Which solvable potential comes closest to a power plus a logarithm in two dimensions?

In the continuum in two dimensions, H = −∇² + V(r) (ħ = 1, mass ½), with V(r) = r² + ln r. With n radial nodes, bound the levels (n = 0, m = 0), (n = 0, |m| = 1), (n = 1, |m| = 1) and (n = 2, m = 0) by pointwise comparison with solvable potentials. Errors, in brackets, are relative to the kinetic energy.

Bounds are rounded outwards (lower ones down, upper ones up). Errors and the gap come from the printed numbers.

Let U be V plus the centrifugal term. If U − W ≥ c everywhere, min–max puts each level above c plus W's level, and U − W ≤ c puts it below. Each c is proved in interval arithmetic, for rounded parameters. Only some of the forms tried are listed. On each side the last is the best, leaving aside any that barely improves on a simpler one. Errors are measured from the middle of the node count's interval.

For n = 0, m = 0, U = r² + ln r − 0.25/r², and a validated node count gives 1.638 < E < 1.639, with a kinetic energy near 1.29.
- The Coulomb form, W = s(s − 1)/r² − b/r, has the level −b²/(2n + 2s)². With s = 0.5 and b = 0.893: W = −0.25/r² − 0.893/r and U − W ≥ 1.328, tightest at r ≈ 0.55. Adding −(0.893/1)² ≈ −0.797 gives E ≥ 0.53 (86%).
- From below, the search found no gain from moving s away from 0.5 in the Coulomb form.
- The oscillator form, W = s(s − 1)/r² + b²r², has the level b(4n + 2s + 1). With s = 0.5 and b = 1.28: W = −0.25/r² + 1.6384r² and U − W ≤ −0.622, tightest at r ≈ 0.89. Adding 1.28·2 ≈ 2.560 gives E ≤ 1.94 (23%).
- From above, the search found no gain from moving s away from 0.5 in the oscillator form.
The gap is 109%. This is how far the two best curves lie from U:
r | 0.12 | 0.34 | 0.72 | 1.2 | 1.8
probability inside r | 2% | 15% | 50% | 84% | 98%
Coulomb, below | 4.01 | 0.34 | 0.10 | 1.04 | 3.00
oscillator, above | 1.51 | 0.53 | 0.04 | 0.11 | 0.86

For n = 0, |m| = 1, U = r² + ln r + 0.75/r², and a validated node count gives 4.1768 < E < 4.1769, with a kinetic energy near 2.27.
- Pseudoharmonic, with s = 1.28 and b = 1: W = 0.3584/r² + r² and U − W ≥ 0.377, tightest at r ≈ 0.89. Adding 1·3.56 ≈ 3.560 gives E ≥ 3.93 (11%).
- The Pöschl–Teller form, W = α²s(s − 1)/sinh²(αr) − α²b(b + 1) sech²(αr), has the level −α²(b − s − 2n)² if b > s + 2n. With α = 0.23, s = 1.42 and b = 22: W = 0.03154956/sinh²(0.23r) − 26.7674 sech²(0.23r) and U − W ≥ 26.542, tightest at r ≈ 0.69 and 1.8. Adding −(0.23·20.58)² ≈ −22.4051 gives E ≥ 4.136 (1.8%).
- Oscillator, with s = 1.5 and b = 1.13: W = 0.75/r² + 1.2769r² and U − W ≤ −0.204, tightest at r ≈ 1.3. Adding 1.13·4 ≈ 4.520 gives E ≤ 4.32 (6.3%).

For n = 1, |m| = 1, U = r² + ln r + 0.75/r², and a validated node count gives 8.4456 < E < 8.4457, with a kinetic energy near 4.26.
- Pseudoharmonic, with s = 1.28 and b = 1: W = 0.3584/r² + r² and U − W ≥ 0.377, tightest at r ≈ 0.89. Adding 1·7.56 ≈ 7.560 gives E ≥ 7.93 (12%).
- Pöschl–Teller, with α = 0.16, s = 1.42 and b = 44.2: W = 0.01526784/sinh²(0.16r) − 51.144704 sech²(0.16r) and U − W ≥ 50.954, tightest at r ≈ 0.63 and 2.4. Adding −(0.16·40.78)² ≈ −42.57302 gives E ≥ 8.380 (1.5%).
- Oscillator, with s = 1.5 and b = 1.06: W = 0.75/r² + 1.1236r² and U − W ≤ 0.199, tightest at r ≈ 2.0. Adding 1.06·8 ≈ 8.480 gives E ≤ 8.68 (5.5%).

For n = 2, m = 0, U = r² + ln r − 0.25/r², and a validated node count gives 10.456 < E < 10.457, with a kinetic energy near 5.25.
- Coulomb, with s = 0.5 and b = 8.32: W = −0.25/r² − 8.32/r and U − W ≥ 8.202, tightest at r ≈ 1.5. Adding −(8.32/5)² ≈ −2.769 gives E ≥ 5.43 (96%).
- Oscillator, with s = 0.5 and b = 1.05: W = −0.25/r² + 1.1025r² and U − W ≤ 0.293, tightest at r ≈ 2.2. Adding 1.05·10 ≈ 10.500 gives E ≤ 10.80 (6.5%).

By these comparisons, the step from (n = 1, |m| = 1) up to (n = 2, m = 0) is between −3.3 and 2.5, which leaves their order open.